Counting the levels of KF²⁷⁺ under −18 at R = 1

An electron in ℝ³ has H = −½Δ − 19/r_A − 9/r_B in atomic units, with A and B fixed 1 apart. How many states, not counting spin, lie below E = −18?

Intervals for energies are rounded outwards (lower ends down, upper ends up). The percentage comes from the printed numbers.

The united atom, of charge 28, has n < 14/3 there, or 1 + 4 + 9 + 16 = 30 states. The classical phase space holds 27.5. None of this is a proof.

With ξ = r_A+r_B, η = r_B−r_A and axial angular momentum ±m, 2r_Ar_B(H + 18) splits into
X = −∂(ξ²−1)∂ + m²/(ξ²−1) + 9(ξ²−1) − 28ξ and Y = −∂(1−η²)∂ + m²/(1−η²) + 9(1−η²) − 10η.
Its positive prefactor keeps the number of negative directions, so each pair of eigenvalues with αᵢ + βⱼ < 0 is one level under −18, whose united-atom name has l = j+m and n = i+l+1. On Laguerre and Legendre series X and Y are diagonal plus squares. Dropping all squares gives αᵢ ≥ 6(2i+m+1) − m²/4 − 406/9 and βⱼ ≥ l(l+1) − 10. Keeping the squares among the first N and L coefficients raises these floors, and setting the other coefficients to zero gives ceilings. That brackets the number of levels at each m:
N | L | m=0 | m=1 | m=2 | m=3 | m≥4 | states | time
0 | 0 | 0–23 | 0–16 | 0–9 | 0–5 | 0–1 | 0–85 | 1 ms
2 | 3 | 6–19 | 4–11 | 2–5 | 1 | 0 | 20–53 | 9 ms
3 | 5 | 10–13 | 5–6 | 2 | 1 | 0 | 26–31 | 10 ms
4 | 7 | 10 | 6 | 2 | 1 | 0 | 28 | 10 ms

Here are the eigenvalues, each certified to a unit in its last place, and the last β with which each α has a negative sum. All of them grow with m, so the first empty m ends the list.
m = 0: α = −27.6, −19.6, −7.5, 7.6, …; β = −3.4, 8.0, 12.6, 17.5, 25.1, 34.9, …. −27.6 pairs up to 25.1 (1sσ to 5gσ); −19.6 pairs up to 17.5 (2sσ to 5fσ); −7.5 pairs up to −3.4 (3sσ).
m = 1: α = −25.38, −14.62, −0.80, …; β = 3.38, 12.51, 17.81, 25.29, 35.05, …. −25.38 pairs up to 25.29 (2pπ to 5gπ); −14.62 pairs up to 12.51 (3pπ, 4dπ).
m = 2: α = −22.6, −9.7, …; β = 10.4, 18.4, 25.8, …. −22.6 pairs up to 18.4 (3dδ, 4fδ).
m = 3: α = −19.4, −4.8, …; β = 18.1, 26.5, …. −19.4 pairs up to 18.1 (4fφ).
m = 4: α = −15.9, …; β = 27.0, …. No sum is negative.
That makes exactly 10 + 2×(6 + 2 + 1) = 28 states.

Compared with the united atom, 5fσ, 5gσ and 5gπ have sunk below −18 while 4sσ, 4pσ, 4pπ and 4dδ have risen above −18. The last level in is 5gπ, in [−18.078, −18.077], and the first out is 4pσ, in [−17.747, −17.746]. Phase space was 1.8% too low.

At R = 0.5, X's last terms become 2.25(ξ²−1) − 14ξ, and Y's 2.25(1−η²) − 5η.
m = 0: α = −19.76, −13.61, −7.36, 1.47, …; β = −1.42, 4.16, 7.64, 13.37, 21.27, …. −19.76 pairs up to 13.37 (1sσ to 4fσ); −13.61 pairs up to 13.37 (2sσ to 5fσ); −7.36 pairs up to 4.16 (3sσ, 4pσ).
m = 1: α = −19.5, −12.0, −3.8, 6.3, …; β = 2.5, 7.6, 13.4, 21.3, …. −19.5 pairs up to 13.4 (2pπ to 4fπ); −12.0 pairs up to 7.6 (3pπ, 4dπ); −3.8 pairs up to 2.5 (4pπ).
m = 2: α = −18.8, −10.1, −0.5, …; β = 7.3, 13.5, 21.4, …. −18.8 pairs up to 13.5 (3dδ, 4fδ); −10.1 pairs up to 7.3 (4dδ).
m = 3: α = −17.8, −8.0, …; β = 13.6, 21.6, …. −17.8 pairs up to 13.6 (4fφ).
m = 4: α = −16.7, …; β = 21.8, …. No sum is negative.
That makes exactly 10 + 2×(6 + 3 + 1) = 30 states. From R = 1, the list gains 4dδ, 4pπ and 4pσ but loses 5gπ and 5gσ.

At R = 2, X's last terms become 36(ξ²−1) − 56ξ, and Y's 36(1−η²) − 20η.
m = 0: α = −48.4, −29.5, −6.0, 21.0, …; β = −7.4, 16.0, 28.9, 34.1, 42.2, 50.5, …. −48.4 pairs up to 42.2 (1sσ to 5gσ); −29.5 pairs up to 28.9 (2sσ to 4dσ); −6.0 pairs up to −7.4 (3sσ).
m = 1: α = −40.3, −18.8, 6.6, …; β = 5.4, 26.5, 36.9, 41.9, …. −40.3 pairs up to 36.9 (2pπ to 4fπ); −18.8 pairs up to 5.4 (3pπ).
m = 2: α = −31.8, −8.1, …; β = 18.1, 36.7, …. −31.8 pairs up to 18.1 (3dδ).
m = 3: α = −23.1, …; β = 31.0, …. No sum is negative.
That makes exactly 9 + 2×(4 + 1) = 19 states. From R = 1, the list loses 4fφ, 4fδ, 4dπ, 5gπ and 5fσ.